28 strictly correlated electrons in a dome-shaped dot with a dome-shaped core

In the continuous plane, 28 electrons have a density ρ that is the sum of a part ∝ (1 − r²/4) for r < 2, holding 3, and a part ∝ (1 − r²/36) for r < 6, holding 25. Pairs at distance d repel with w = 1/d − 1/√(d² + 4). V is the least mean repulsion of any plan, a joint distribution of the 28 positions with density ρ.

Bounds on V are rounded outwards (lower ones down, upper ones up), and percentages come from the printed numbers unless stated otherwise.

A first bound uses only ∫r²ρ = 3·(4/3) + 25·12 = 304. As Σ_{i<j} d² = 28Σ|r_i|² − |Σr_i|², the mean d² of the 378 pairs is at most (2/27)·304 ≈ 22.5, and since w is falling and convex in d², V is at least 378 times w at that d²: V ≥ 6.2.

Upper bounds. The mean number N(r) within r is 1, 2, … at r = 0.596, 0.855, 1.06, 1.25, 1.42, 1.59, 1.77, 1.95, 2.15, 2.34, 2.51, 2.68, 2.85, 3.01, 3.17, 3.33, 3.48, 3.64, 3.79, 3.95, 4.12, 4.29, 4.46, 4.65, 4.85, 5.08, 5.37. Cut ρ into 2800 thin annuli of equal weight, deal them into 100 equally likely configurations, optimize each one's angles and rotate it at random. Placing electrons at N(r) = t, 1 + t, 2 + t, … for 0 < t < 1 gives V ≤ 23.545, the zigzag t, 2 − t, 2 + t, 4 − t, 4 + t, … gives 23.471, and annealing the deal gives 23.363 (34 s).

Lower bounds. Suppose w ≥ g = u(r) + u(r′) + Σ_{l≤L} K_l(r, r′) cos lθ at all radii and mutual angles θ, where each kernel K_l is positive semidefinite. Summed over all pairs and self-pairs, its term is a sum of squared multipole moments, which average at least those of ρ (zero for l > 0). So V ≥ 27∫ρu + ½∬ρρK₀ − ½Σ∫ρK_l(r, r). A semidefinite program finds g in 22 radial splines, and interval arithmetic checks it everywhere, lowering it slightly where needed. Gaps to the best plan are relative to its repulsion:
L | unknowns | V ≥ | gap | time | g at r = r′ = 3
0 | 253 | 7.845 | 66% | 5 s | 0.0086
1 | 506 | 14.058 | 40% | 7 s | 0.0225 + 0.0279 cos θ
2 | 759 | 17.985 | 23% | 8 s | 0.0395 + 0.0581 cos θ + 0.0271 cos 2θ
3 | 1012 | 20.338 | 13% | 11 s | 0.0568 + 0.0875 cos θ + 0.0515 cos 2θ + 0.0224 cos 3θ
4 | 1265 | 21.698 | 7.1% | 9 s | 0.0719 + 0.1124 cos θ + 0.0728 cos 2θ + 0.0399 cos 3θ + 0.0161 cos 4θ
6 | 1771 | 22.903 | 2.0% | 17 s | 0.0938 + 0.1487 cos θ + 0.1035 cos 2θ + 0.0655 cos 3θ + 0.0373 cos 4θ + 0.0182 cos 5θ + 0.0064 cos 6θ
8 | 2277 | 23.238 | 0.54% | 26 s | 0.1058 + 0.1697 cos θ + 0.1215 cos 2θ + 0.0811 cos 3θ + 0.0505 cos 4θ + 0.0289 cos 5θ + 0.0147 cos 6θ + 0.0063 cos 7θ + 0.0019 cos 8θ
12 | 3289 | 23.291 | 0.31% | 51 s | 0.1092 + 0.1757 cos θ + 0.1270 cos 2θ + 0.0859 cos 3θ + 0.0547 cos 4θ + 0.0326 cos 5θ + 0.0179 cos 6θ + 0.0088 cos 7θ + 0.0037 cos 8θ + 0.0013 cos 9θ + 0.0004 cos 10θ + 0.0001 cos 11θ + 0.0001 cos 12θ

So 23.291 ≤ V ≤ 23.363. What follows is uncertified. In the best plan, multipole fluctuations account for 3% of the unrounded gap (l = 0), 4% (l = 1), 5% (l = 2), 4% (l = 3) and 4% (l = 4). The rest is any other l, w − g on the plan's pairs, and discretization.

The bound's derivative approximates the Kantorovich potential v = δV/δρ; a trap −v would balance the repulsion. The last three columns are averages over the best plan, for an electron at r and for the count within r:
r | N(r) | ρ | v − v(5.7) | outward force | distance to nearest neighbour | count's variance
0.26 | 0.19 | 0.91 | 3.70 | 0.35 | 1.1 | 0.2
0.46 | 0.60 | 0.89 | 3.62 | 0.55 | 1.0 | 0.2
1.2 | 3.73 | 0.73 | 3.00 | 1.1 | 1.1 | 0.3
1.7 | 6.62 | 0.54 | 2.46 | 1.1 | 1.2 | 0.3
2.2 | 9.27 | 0.38 | 1.98 | 0.88 | 1.4 | 0.5
2.8 | 12.70 | 0.35 | 1.50 | 0.71 | 1.6 | 0.5
3.2 | 15.20 | 0.32 | 1.23 | 0.67 | 1.7 | 1.6
3.7 | 18.40 | 0.27 | 0.908 | 0.63 | 1.8 | 1.1
4.2 | 21.50 | 0.23 | 0.611 | 0.55 | 1.9 | 0.5
4.7 | 24.27 | 0.17 | 0.357 | 0.46 | 2.1 | 0.3
5.5 | 27.36 | 0.071 | 0.0571 | 0.29 | 2.4 | 0.3
5.7 | 27.76 | 0.043 | 0 | 0.26 | 2.4 | 0.2

How closely the rounded series for g follow w at r = r′ = 3 (rounded and not yet lowered, they can slightly exceed it):
θ | w | L = 1 | L = 2 | L = 4 | L = 12
15° | 0.8113 | 0.0494 | 0.1191 | 0.2798 | 0.4798
30° | 0.2490 | 0.0467 | 0.1034 | 0.1976 | 0.2423
45° | 0.1071 | 0.0422 | 0.0806 | 0.1071 | 0.1056
60° | 0.0560 | 0.0365 | 0.0550 | 0.0438 | 0.0557
75° | 0.0336 | 0.0297 | 0.0311 | 0.0178 | 0.0336
90° | 0.0225 | 0.0225 | 0.0124 | 0.0152 | 0.0224
105° | 0.0164 | 0.0153 | 0.0010 | 0.0160 | 0.0163
120° | 0.0128 | 0.0086 | −0.0031 | 0.0112 | 0.0129
150° | 0.0094 | −0.0017 | 0.0027 | 0.0029 | 0.0095
180° | 0.0086 | −0.0054 | 0.0085 | 0.0085 | 0.0086

Each program's dual is a relaxed pair distribution. In any plan 28 + 2⟨Σ_{i<j} cos lθ⟩ is a mean square, but these distributions need to keep it nonnegative only for l ≤ L:
l | L = 1 | L = 2 | L = 4 | L = 12 | plan
1 | 0.3 | 0.2 | 0.3 | 0.1 | 0.2
2 | −719 | 1.3 | 0.3 | 1.7 | 1.6
3 | 107 | −700 | 3 | 1.1 | 1.0
4 | 757 | 129 | 3 | 1.0 | 1.6
5 | −101 | 79 | −616 | 9 | 7
6 | −670 | 701 | 161 | 8 | 7